Lattice gas on a chain with the infinite-range repulsion 256(3/4)ʳ

Each site of an infinite chain holds at most one classical particle, and every pair at distance r costs V(r) = 256(3/4)ʳ. Bound the least energy per site, E₀, over all configurations of density θ = 6/17, 3/8, 5/13, 7/13 or 2/3.

Bounds, including those on the terms of a sum, are rounded outwards (lower ones down, upper ones up). Values marked “about” are rounded to the nearest, and percentages come from the printed numbers.

Number the particles along the chain. The distance from one to its k-th successor is an integer with mean k/θ. If a potential U is convex, Jensen's inequality says that it costs least when that distance takes only the two nearest integers. Summing over k gives Hubbard's lower bound. Here V is convex, with second differences 12, 9, 27/4, …, so take U = V.

At θ = 6/17, k = 1 to 6 cost at least (U(2) + 5U(3))/6 = 114, (U(5) + 2U(6))/3 = 50.625, (U(8) + U(9))/2 ≥ 22.4252, (2U(11) + U(12))/3 ≥ 9.9111, (5U(14) + U(15))/6 ≥ 4.3713 and U(17) ≥ 1.9243 per particle. Each further 6 in k adds 17 to the distances, and all those terms add at least 1.5394. The sum, times θ, gives E₀ ≥ 72.281. Particles at ⌊k/θ⌋ repeat 10100100100100100 and have just these distances, so they are a ground state, and the same series, rounded up, gives E₀ ≤ 72.282. Allowing real distances k/θ would give about 71.743, which is 0.75% below that, and keeping only k = 1 would give 40.235, or 44% below. The bound has a kink in θ wherever k/θ is an integer r, so the chemical potential jumps by Σ r[V(r−1) − 2V(r) + V(r+1)], here over r = 17, 34, …, which is about 2.77.

At θ = 3/8, k = 1 to 3 cost at least (U(2) + 2U(3))/3 = 120, (2U(5) + U(6))/3 = 55.6875 and U(8) ≥ 25.6289 per particle. Each further 3 in k adds 8 to the distances, and all those terms add at least 22.3965. The sum, times θ, gives E₀ ≥ 83.892. Particles at ⌊k/θ⌋ repeat 10100100 and have just these distances, so they are a ground state, and the same series, rounded up, gives E₀ ≤ 83.893. Allowing real distances k/θ would give about 83.216, which is 0.81% below that, and keeping only k = 1 would give 45.000, or 46% below. The jump in chemical potential is a sum over r = 8, 16, …, which is about 21.1.

At θ = 5/13, k = 1 to 5 cost at least (2U(2) + 3U(3))/5 = 122.4, (4U(5) + U(6))/5 = 57.7125, (U(7) + 4U(8))/5 = 27.3375, (3U(10) + 2U(11))/5 ≥ 12.9746 and U(13) ≥ 6.0818 per particle. Each further 5 in k adds 13 to the distances, and all those terms add at least 5.5121. The sum, times θ, gives E₀ ≥ 89.237. Particles at ⌊k/θ⌋ repeat 1010010100100 and have just these distances, so they are a ground state, and the same series, rounded up, gives E₀ ≤ 89.238. Allowing real distances k/θ would give about 88.488, which is 0.84% below that, and keeping only k = 1 would give 47.076, or 47% below. The jump in chemical potential is a sum over r = 13, 26, …, which is about 6.91.

At θ = 7/13, k = 1 to 7 cost at least (U(1) + 6U(2))/7 ≥ 150.857, (2U(3) + 5U(4))/7 ≥ 88.714, (3U(5) + 4U(6))/7 ≥ 52.071, (4U(7) + 3U(8))/7 ≥ 30.510, (5U(9) + 2U(10))/7 ≥ 17.848, (6U(11) + U(12))/7 ≥ 10.426 and U(13) ≥ 6.081 per particle. Each further 7 in k adds 13 to the distances, and all those terms add at least 8.675. The sum, times θ, gives E₀ ≥ 196.63. Particles at ⌊k/θ⌋ repeat 1101010101010 and have just these distances, so they are a ground state, and the same series, rounded up, gives E₀ ≤ 196.64. Allowing real distances k/θ would give about 195.20, which is 0.73% below that, and keeping only k = 1 would give 81.23, or 59% below. The jump in chemical potential is a sum over r = 13, 26, …, which is about 6.91.

At θ = 2/3, k = 1 to 2 cost at least (U(1) + U(2))/2 = 168 and U(3) = 108 per particle. Each further 2 in k adds 3 to the distances, and all those terms add at least 201.405. The sum, times θ, gives E₀ ≥ 318.27. Particles at ⌊k/θ⌋ repeat 110 and have just these distances, so they are a ground state, and the same series, rounded up, gives E₀ ≤ 318.28. Allowing real distances k/θ would give about 316.28, which is 0.63% below that, and keeping only k = 1 would give 112.00, or 65% below. The jump in chemical potential is a sum over r = 3, 6, …, which is about 80.8.